Anticommuting sets for five Pauli strings on four qubits

Each site has a spin ½ with Pauli matrices X, Y, Z, and a string is a product of these. Enclose the lowest eigenvalue E₀ of
  (a) H = X₂ − 2X₁X₃ + Y₁Z₄ + X₂Z₃ + Z₂X₄
  (b) H = −X₂ − X₁X₃ − 2Y₁Z₄ − 3X₂Z₃ − 2Z₂X₄
  (c) H = 3X₂ + 2X₁X₃ − 4Y₁Z₄ + 2X₂Z₃ + 3Z₂X₄

Bounds are rounded outwards (lower ones down, upper ones up). Percentages come from the rounded numbers as printed.

(a) Giving each term its own lowest eigenvalue, E₀ ≥ −6. These terms anticommute:
  X₂ with Z₂X₄
  X₁X₃ with Y₁Z₄, X₂Z₃
  Y₁Z₄ with Z₂X₄
  X₂Z₃ with Z₂X₄
A sum Σ aP of mutually anticommuting strings squares to Σ a², so it is at least −√(Σ a²). Splitting the terms into such groups,
  −2X₁X₃ + X₂Z₃ ≥ −√(4 + 1) = −√5
  Z₂X₄ + Y₁Z₄ ≥ −√(1 + 1) = −√2
  X₂ ≥ −1
and E₀ ≥ −1 − √2 − √5 ≥ −4.6503.

Putting a = ⟨P⟩ gives Σ⟨P⟩² ≤ 1 on any such set. These inequalities can be added with weights, even where the sets overlap. The weighted sets
  1 × {X₁X₃, X₂Z₃}
  1 × {X₂, Z₂X₄}
  1 × {X₁X₃, Y₁Z₄}
add up to ⟨X₂⟩² + 2⟨X₁X₃⟩² + ⟨Y₁Z₄⟩² + ⟨X₂Z₃⟩² + ⟨Z₂X₄⟩² ≤ 3. By Cauchy–Schwarz, with each squared coupling divided by its coefficient in that sum,
  ⟨H⟩² ≤ 3·(1 + 4/2 + 1 + 1 + 1) = 18,
so E₀ ≥ −3√2 ≥ −4.2427.

For an upper bound, take these blocks side by side (unnormalized, with Z = 1 on ↑):
  7|↑↑⟩ + 3i|↑↓⟩ + 7i|↓↑⟩ + 3|↓↓⟩ on sites 1 and 3, with ⟨Y₁⟩ = ⟨Z₃⟩ = 20/29, ⟨X₁X₃⟩ = 21/29
  |↑↑⟩ − 5|↑↓⟩ + |↓↑⟩ + 5|↓↓⟩ on sites 2 and 4, with ⟨X₂⟩ = ⟨Z₄⟩ = −12/13, ⟨Z₂X₄⟩ = −5/13
A term's mean is the product of its parts' means in the blocks. This gives ⟨H⟩ = −12/13 − 2·(21/29) + (20/29)·(−12/13) + (−12/13)·(20/29) − 5/13 = −1519/377 ≤ −4.0291.

Hence −4.2427 ≤ E₀ ≤ −4.0291, a gap of 5.3% of the trial energy's depth below the spectrum's mean (at 0). Numerically (uncertified) E₀ ≈ −4.1144, so the lower bound has 60% of the slack.

(b) Term by term, E₀ ≥ −9. Grouping the terms,
  −X₁X₃ − 2Y₁Z₄ ≥ −√(1 + 4) = −√5
  −3X₂Z₃ − 2Z₂X₄ ≥ −√(9 + 4) = −√13
  −X₂ ≥ −1
and E₀ ≥ −1 − √5 − √13 ≥ −6.8417.

The weighted sets
  2 × {X₁X₃, X₂Z₃}
  1 × {X₂, Z₂X₄}
  1 × {X₂Z₃, Z₂X₄}
  2 × {Y₁Z₄, Z₂X₄}
add up to ⟨X₂⟩² + 2⟨X₁X₃⟩² + 2⟨Y₁Z₄⟩² + 3⟨X₂Z₃⟩² + 4⟨Z₂X₄⟩² ≤ 6. By Cauchy–Schwarz,
  ⟨H⟩² ≤ 6·(1 + 1/2 + 4/2 + 9/3 + 4/4) = 45,
so E₀ ≥ −3√5 ≥ −6.7083.

For an upper bound, start from the uniform mixture with X₂ = Z₃ = Y₁Z₄ = 1. With c = cos θ and s = sin θ, U = exp(iθG/2) has U†PU = cP + i·sPG if P anticommutes with G. Apply U in turn for
  G = Y₂X₄, c₁ = 24/25, s₁ = 7/25
  G = Z₁X₃Z₄, c₂ = 40/41, s₂ = 9/41
Only products of the fixed strings have nonzero means in the starting state, so ⟨X₂⟩ = c₁ = 24/25, ⟨X₁X₃⟩ = c₁s₂ = 216/1025, ⟨Y₁Z₄⟩ = ⟨X₂Z₃⟩ = c₁c₂ = 192/205, ⟨Z₂X₄⟩ = s₁c₂ = 56/205. This gives ⟨H⟩ = −24/25 − 216/1025 − 2·(192/205) − 3·(192/205) − 2·(56/205) = −32/5 = −6.4.

Hence −6.7083 ≤ E₀ ≤ −6.4, a gap of 4.8% of the trial energy's depth below the spectrum's mean (at 0). Numerically E₀ ≈ −6.4772, so the lower bound has 75% of the slack.

(c) Term by term, E₀ ≥ −14. Grouping the terms,
  3X₂ + 3Z₂X₄ ≥ −√(9 + 9) = −3√2
  2X₁X₃ − 4Y₁Z₄ ≥ −√(4 + 16) = −2√5
  2X₂Z₃ ≥ −2
and E₀ ≥ −2 − 3√2 − 2√5 ≥ −10.7148.

The weighted sets
  2 × {X₁X₃, X₂Z₃}
  3 × {X₂, Z₂X₄}
  2 × {X₁X₃, Y₁Z₄}
  2 × {Y₁Z₄, Z₂X₄}
add up to 3⟨X₂⟩² + 4⟨X₁X₃⟩² + 4⟨Y₁Z₄⟩² + 2⟨X₂Z₃⟩² + 5⟨Z₂X₄⟩² ≤ 9. By Cauchy–Schwarz,
  ⟨H⟩² ≤ 9·(9/3 + 4/4 + 16/4 + 4/2 + 9/5) = 531/5,
so E₀ ≥ −10.3054.

For an upper bound, take these blocks side by side:
  6|↑↑⟩ + i|↑↓⟩ − 6i|↓↑⟩ − |↓↓⟩ on sites 1 and 3, with ⟨Y₁⟩ = −35/37, ⟨Z₃⟩ = 35/37, ⟨X₁X₃⟩ = −12/37
  |↑↑⟩ − 6|↑↓⟩ + |↓↑⟩ + 6|↓↓⟩ on sites 2 and 4, with ⟨X₂⟩ = ⟨Z₄⟩ = −35/37, ⟨Z₂X₄⟩ = −12/37
This gives ⟨H⟩ = 3·(−35/37) + 2·(−12/37) − 4·(−35/37)·(−35/37) + 2·(−35/37)·(35/37) + 3·(−12/37) ≤ −9.8283.

Hence −10.3054 ≤ E₀ ≤ −9.8283, a gap of 4.9% of the trial energy's depth below the spectrum's mean (at 0). Numerically E₀ ≈ −9.8894, so the lower bound has 87% of the slack.